Bazley's matrices for the lowest Pᵒ state of two particles of masses 5 and 1 around a charge 6

In the continuum, with a fixed nucleus, in units of 1/6 bohr and 36 hartree,
H = p₁²/10 + p₂²/2 − 1/r₁ − 1/r₂ + 1/(6r₁₂).
Bound E, the bottom of the spectrum with L = 1 and odd parity.

Final and intermediate bounds are rounded outwards (lower ones down, upper ones up), with their coefficients rounded in the safe direction. Gaps come from the printed bounds.

1. No repulsion. The lowest Pᵒ levels Eₖ are −21/8 (1s2p), −23/9 (1s3p), −81/32 (1s4p) and −63/25 (1s5p), with the continuum at −5/2, so E ≥ −2.625. The radial functions, before normalizing, are
1s of particle 1: e^(−5r); 2p of particle 2: r·e^(−r/2); 3p of particle 2: (6r − r²)e^(−r/3); 4p of particle 2: (80r − 20r² + r³)e^(−r/4).

2. The matrix B of r₁₂. With x < y the two radii, r₁₂'s Legendre series contains (x²/(3y) + y)P₀. Call the radial integrals Dₖ. For example, particle 1's 1s cloud, spherically averaged, lies at a mean distance r + 1/(25r) − (1/(25r) + 0.1)e^(−10r) from a point at radius r.
B₁₁ = D₀ ≈ 5.01000
B₁₂ = D₀ ≈ −1.76702
B₂₂ = D₀ ≈ 12.5044
B₁₃ = D₀ ≈ −0.738935
B₂₃ = D₀ ≈ −3.75988
B₃₃ = D₀ ≈ 23.0025

3. Projecting the repulsion. On any span of these states, 1/(6r₁₂) ≥ B⁻¹/6 by Cauchy–Schwarz, while states outside it keep at least the next bare level. With 1s2p alone, B₁₁ ≤ 5.0100 gives E ≥ min(−21/8 + 1/(6·5.0100), −23/9) ≥ −2.59174.
For more states, let M = 6B + diag(1/(Eₖ − e)). By Sylvester's law of inertia, the projected operator has as many levels below e as there are Eₖ < e, less the number of M's negative pivots. Each M below comes from the rounded B, and its pivots have the same signs with the exact B.
With 1s3p added, at e = −2.59050, above one bare level, M ≈ [1.07449, −10.60212; −10.60212, 103.6433] has pivots 1.07, −0.97. So E ≥ −2.59050.
With 1s4p added, at e = −2.59014, above one bare level, M ≈ [1.37383, −10.60212, −4.433610; −10.60212, 103.9411, −22.55928; −4.433610, −22.55928, 154.9958] has pivots 1.37, 22.1, −5.02. So E ≥ −2.59014.
Likewise, at e = −2.54048, above two bare levels, M ≈ [18.22848, −10.60212, −4.433610; −10.60212, 8.6939, −22.55928; −4.433610, −22.55928, 246.3574] has pivots 18.2, 2.53, −4.74, so the second Pᵒ level is at least −2.54048.

4. A trial state. Couple the orbitals e^(−12r) (s) and r·e^(−r) (p), which have ⟨p²⟩ = 144 and 1, and ⟨1/r⟩ = 12 and 1/2.
The first has the potential 1/r − (1/r + 12)e^(−24r), which over the second's radial density (4r⁴/3)e^(−2r) gives F⁰ ≈ 1/2 − 0.000018 − 0.000032 = 0.499950.
Multiplying the exponents by t gives ⟨H⟩ ≤ 14.9t² − 12.41667t, whose minimum at t ≈ 0.4167 proves E ≤ −2.58680.

Result: −2.59014 ≤ E ≤ −2.58680. Relative to the trial energy's rise above step 1, 0.0382, the gaps are 12.9% (one state), 9.7% (two states) and 8.7% (three states). Removing the outer particle within this sector takes between 3.12 and 3.25 hartrees.

Second case. With a fixed nucleus, in units of 1/10 bohr and 100 hartree,
H = p₁²/10 + p₂²/2 − 1/r₁ − 1/r₂ + 1/(10r₁₂).

1. No repulsion. As in the last case.

2. The matrix B of r₁₂. As in the last case.

3. Projecting the repulsion. On any span of these states, 1/(10r₁₂) ≥ B⁻¹/10 by Cauchy–Schwarz, while states outside it keep at least the next bare level. With 1s2p alone, B₁₁ ≤ 5.0100 gives E ≥ min(−21/8 + 1/(10·5.0100), −23/9) ≥ −2.60504.
For more states, let M = 10B + diag(1/(Eₖ − e)).
With 1s3p added, at e = −2.60416, above one bare level, M ≈ [2.11536, −17.67020; −17.67020, 145.6183] has pivots 2.12, −1.99. So E ≥ −2.60416.
With 1s4p added, at e = −2.60389, above one bare level, M ≈ [2.72909, −17.67020, −7.389350; −17.67020, 145.7332, −37.59880; −7.389350, −37.59880, 243.7915] has pivots 2.73, 31.3, −9.29. So E ≥ −2.60389.
Likewise, at e = −2.54655, above two bare levels, M ≈ [37.35303, −17.67020, −7.389350; −17.67020, 14.0014, −37.59880; −7.389350, −37.59880, 295.3845] has pivots 37.4, 5.64, −5.38, so the second Pᵒ level is at least −2.54655.

4. A trial state. Couple the orbitals e^(−11r) (s) and r·e^(−r) (p), which have ⟨p²⟩ = 121 and 1, and ⟨1/r⟩ = 11 and 1/2.
The first has the potential 1/r − (1/r + 11)e^(−22r), which over the second's radial density (4r⁴/3)e^(−2r) gives F⁰ ≈ 1/2 − 0.000024 − 0.000044 = 0.499932.
Multiplying the exponents by t gives ⟨H⟩ ≤ 12.6t² − 11.45000t, whose minimum at t ≈ 0.4544 proves E ≤ −2.60124.

Result: −2.60389 ≤ E ≤ −2.60124. Relative to the trial energy's rise above step 1, 0.02376, the gaps are 16.0% (one state), 12.3% (two states) and 11.2% (three states). Removing the outer particle within this sector takes between 10.12 and 10.39 hartrees.

Third case. With a fixed nucleus, in units of 1/20 bohr and 400 hartree,
H = p₁²/10 + p₂²/2 − 1/r₁ − 1/r₂ + 1/(20r₁₂).

1. No repulsion. As in the last case.

2. The matrix B of r₁₂. As in the last case.

3. Projecting the repulsion. On any span of these states, 1/(20r₁₂) ≥ B⁻¹/20 by Cauchy–Schwarz, while states outside it keep at least the next bare level. With 1s2p alone, B₁₁ ≤ 5.0100 gives E ≥ min(−21/8 + 1/(20·5.0100), −23/9) ≥ −2.615020.
For more states, let M = 20B + diag(1/(Eₖ − e)).
With 1s3p added, at e = −2.614532, above one bare level, M ≈ [4.67077, −35.34040; −35.34040, 267.0439] has pivots 4.67, −0.35. So E ≥ −2.614532.
With 1s4p added, at e = −2.614381, above one bare level, M ≈ [6.02917, −35.34040, −14.778700; −35.34040, 267.0874, −75.19760; −14.778700, −75.19760, 472.0792] has pivots 6.03, 59.9, −1.05. So E ≥ −2.614381.
Likewise, at e = −2.551066, above two bare levels, M ≈ [86.67442, −35.34040, −14.778700; −35.34040, 27.3488, −75.19760; −14.778700, −75.19760, 510.5143] has pivots 86.7, 12.9, −1.87, so the second Pᵒ level is at least −2.551066.

4. A trial state. Couple the orbitals e^(−21r) (s) and r·e^(−2r) (p), which have ⟨p²⟩ = 441 and 4, and ⟨1/r⟩ = 21 and 1.
The first has the potential 1/r − (1/r + 21)e^(−42r), which over the second's radial density (128r⁴/3)e^(−4r) gives F⁰ ≈ 1 − 0.0000572 − 0.0001044 ≈ 0.999838.
Multiplying the exponents by t gives ⟨H⟩ ≤ 46.1t² − 21.95000t, whose minimum at t ≈ 0.2381 proves E ≤ −2.612811.

Result: −2.614381 ≤ E ≤ −2.612811. Relative to the trial energy's rise above step 1, 0.012189, the gaps are 18.1% (one state), 14.1% (two states) and 12.9% (three states). Removing the outer particle within this sector takes between 45.12 and 45.76 hartrees.